Ground-state phase diagram of the hard-core lattice gas on the chain

The infinite chain has a site at every integer x, and R is the distance between two sites. Each site has an occupation n = 0 or 1, and H = Σ V nᵢnⱼ − Σ μ nᵢ, counting each pair once, with couplings labelled by symmetry class. No two particles may form a pair of class 1, 2, 3 or 4.

class | R² | example | pairs per site
1 | 1 | 0 to 1 | 1
2 | 4 | 0 to 2 | 1
3 | 9 | 0 to 3 | 1
4 | 16 | −3 to 1 | 1
5 | 25 | −4 to 1 | 1
6 | 36 | −4 to 2 | 1

Bound the ground-state energy per site, E₀, for all real V₅, V₆ and μ.

With spatial averages θ = ⟨n⟩ and P = ⟨nᵢnⱼ⟩, the energy per site is E = −μθ + V₅P₅ + V₆P₆. An inequality that holds in every state of a small cluster can be averaged over all the cluster's symmetry images. That makes it a linear constraint on these moments in any configuration, periodic or not. Below, a, b, c, … are the values on a cluster's sites, in order, and brackets give the classes of their pairs.

On the straight row a at −5, b at 0, c at 1 [bc excluded; ab in class 5; ac in 6], the integer N = b+c−a has ⟨N⟩ = θ and ⟨N²⟩ = 3θ − 2P₅ − 2P₆, so N(N−1) ≥ 0 gives L₁ = θ − P₅ − P₆ ≥ 0.
On the straight row a at −2, b at −1, c at 0, d at 1, e at 2, f at 3, g at 4 [ab, ac, ad, ae, bc, bd, be, bf, cd, ce, cf, cg, de, df, dg, ef, eg, fg excluded; af, bg in 5; ag in 6], N = a+b+c+d+e+f+g has ⟨N⟩ = 7θ and ⟨N²⟩ = 7θ + 4P₅ + 2P₆, so (N−1)(N−2) ≥ 0 gives L₂ = 1 − 7θ + 2P₅ + P₆ ≥ 0.

These, with the obvious P₅ ≥ 0 and P₆ ≥ 0, enclose a polytope with 4 vertices. As E is linear, its least value at a vertex bounds E₀ from below.

vertex | k with Lₖ = 0 | θ | P₅ | P₆ | E
I | 1 | 0 | 0 | 0 | 0
II | 1, 2 | 1/5 | 1/5 | 0 | (V₅ − μ)/5
III | 1, 2 | 1/6 | 0 | 1/6 | (V₆ − μ)/6
IV | 2 | 1/7 | 0 | 0 | −μ/7

Periodic structures realize these:
I: the empty lattice.
II: particles only where x ≡ 0 mod 5 (5-site cell).
III: particles only where x ≡ 0 mod 6 (6-site cell).
IV: particles only where x ≡ 0 mod 7 (7-site cell).

As all 4 are realized, the bound is always exact. A realized vertex is a ground state wherever no adjacent vertex (in brackets) is lower:
I: V₅ ≥ μ (II), V₆ ≥ μ (III), μ ≤ 0 (IV).
II: μ ≥ V₅ (I), 5V₆ + μ ≥ 6V₅ (III), 2μ ≥ 7V₅ (IV).
III: μ ≥ V₆ (I), 6V₅ ≥ 5V₆ + μ (II), μ ≥ 7V₆ (IV).
IV: μ ≥ 0 (I), 7V₅ ≥ 2μ (II), 7V₆ ≥ μ (III).

The last table starts from the box in which each moment has its own range, and admits the Lₖ by cluster size. It counts the region's vertices and those that a structure realizes. The searches whose results were kept took 0.01 s, with candidate clusters and inequalities already listed.

inequalities | vertices | realized | relative volume
none | 8 | 1 | 1260
up to 3 sites | 4 | 1 | 210
up to 7 sites | 4 | 4 | 1.00